³⁵Cl in Elliott's model with Majorana exchange and spin–orbit coupling: Casimir bounds

³⁵Cl is modelled as nine protons and ten neutrons in the sd shell, a finite basis of six oscillator orbitals, outside ¹⁶O. In MeV,
H = −0.05 Q·Q − 0.5 M − Σl·s,
where Q = Σ √(16π/5) r²Y₂ is Elliott's quadrupole operator within the shell (oscillator length 1), M sums the exchange of positions over all pairs, and Σl·s is the spin–orbit coupling. Bound the ground-state energy E.

Bounds are rounded outwards (lower ones down, upper ones up). Gaps come from the printed numbers.

E is at least the sum of the terms' separate minima, which group theory bounds. Q·Q = 4C − 3L(L + 1) ≤ 4C, with the SU(3) Casimir C = λ² + μ² + λμ + 3λ + 3μ. The orbital symmetry is a Young diagram of 19 boxes, with at most four columns (for the four spin–isospin states). Its greatest C comes from giving its rows to orbitals (n_z, n_x, n_y) in an extreme order, with λ = Σ(n_z − n_x) and μ = Σ(n_x − n_y). For [4 4 4 4 3],
4·(2,0,0) + 4·(1,1,0) + 4·(1,0,1) + 4·(0,2,0) + 3·(0,1,1) = (16, 15, 7), so (λ, μ) = (1, 8) and C = 100.
M is fixed by the diagram, as pairs in a row minus pairs in a column: 27 − 36 = −9.
The six diagrams are:
diagram | quanta | (λ, μ) | C | M | −0.2 C − 0.5 M
[4 4 4 4 3] | (16, 15, 7) | (1, 8) | 100 | −9 | −15.5
[4 4 4 4 2 1] | 4·(2,0,0) + 4·(1,1,0) + 4·(1,0,1) + 4·(0,2,0) + 2·(0,1,1) + (0,0,2) = (16, 14, 8) | (2, 6) | 76 | −12 | −9.2
[4 4 4 3 3 1] | 4·(2,0,0) + 4·(1,1,0) + 4·(0,2,0) + 3·(1,0,1) + 3·(0,1,1) + (0,0,2) = (15, 15, 8) | (0, 7) | 70 | −14 | −7
[4 4 4 3 2 2] | 4·(2,0,0) + 4·(1,1,0) + 4·(0,2,0) + 3·(1,0,1) + 2·(0,1,1) + 2·(0,0,2) = (15, 14, 9) | (1, 5) | 49 | −16 | −1.8
[4 4 3 3 3 2] | 4·(2,0,0) + 4·(1,1,0) + 3·(1,0,1) + 3·(0,2,0) + 3·(0,1,1) + 2·(0,0,2) = (15, 13, 10) | (2, 3) | 34 | −19 | 2.7
[4 3 3 3 3 3] | 4·(2,0,0) + 3·(1,1,0) + 3·(1,0,1) + 3·(0,2,0) + 3·(0,1,1) + 3·(0,0,2) = (14, 12, 12) | (2, 0) | 10 | −24 | 10

Next, l·s is 1 in d5/2, 0 in s1/2 and −3/2 in d3/2. Filling in that order with protons and with neutrons, Σl·s ≤ [6·1 + 2·0 + 1·(−3/2)] + [6·1 + 2·0 + 2·(−3/2)] = 15/2. Together, E ≥ −15.5 − 1·(15/2) = −23 MeV.

The density-matrix conditions DQG (⟨O†O⟩ ≥ 0 for O quadratic in the nucleon operators) and T1, T2 (⟨O†O + OO†⟩ ≥ 0 for cubic O), averaged over isospin with ⟨T²⟩ ≥ 3/4, treat the terms together. The caps Q·Q ≤ 400, M ≤ −9 and Σl·s ≤ 15/2 can be added to them. Gaps to the best upper bound are shares of the quadrupole energy's cap, 20 MeV, and the relaxations' means are uncertified.
method | bound | gap | ⟨Q·Q⟩ | ⟨M⟩ | ⟨Σl·s⟩ | time
separate minima | ≥ −23.00 | 33% | – | – | – | –
DQG | ≥ −18.99 | 13% | 422.63 | −8.00 | 1.86 | 50 ms
DQG, caps | ≥ −18.38 | 9.7% | 395.55 | −9.00 | 3.10 | 50 ms
DQG, T1, T2 | ≥ −18.29 | 9.2% | 413.41 | −8.12 | 1.67 | 0.5 s
DQG, T1, T2, caps | ≥ −17.78 | 6.7% | 389.31 | −9.00 | 2.81 | 0.8 s
Hartree–Fock | ≤ −14.02 | – | 337.36 | −9.31 | 1.80 | 0.1 s
diagonalization | ≤ −16.45 | – | 383.05 | −9.26 | 1.93 | 0.3 s

The DQG optimum exceeds Q·Q's cap by 22.63 and M's cap by 1. Adding one cap alone raises its bound to −18.60 for Q·Q and −18.38 for M, and the other changes nothing to these digits. With T1 and T2, the optimum exceeds Q·Q's cap by 13.41 and M's cap by 0.88. In the best trial state, the terms fall short of their caps by 0.05·(400 − 383.05) ≈ 0.85 MeV (Q·Q), 0.5·(−9 − (−9.26)) ≈ 0.13 MeV (M) and 1·(7.5 − 1.93) ≈ 5.57 MeV (Σl·s). In all, −17.78 ≤ E ≤ −16.45 MeV, with the lower bound from the row for DQG, T1, T2 and caps, whose own certificate isn't printed. Since no other term can pass its cap, the ground state has ⟨Q·Q⟩ ≥ (16.45 − 0.5·(−9) − 1·(15/2))/0.05 ≥ 269.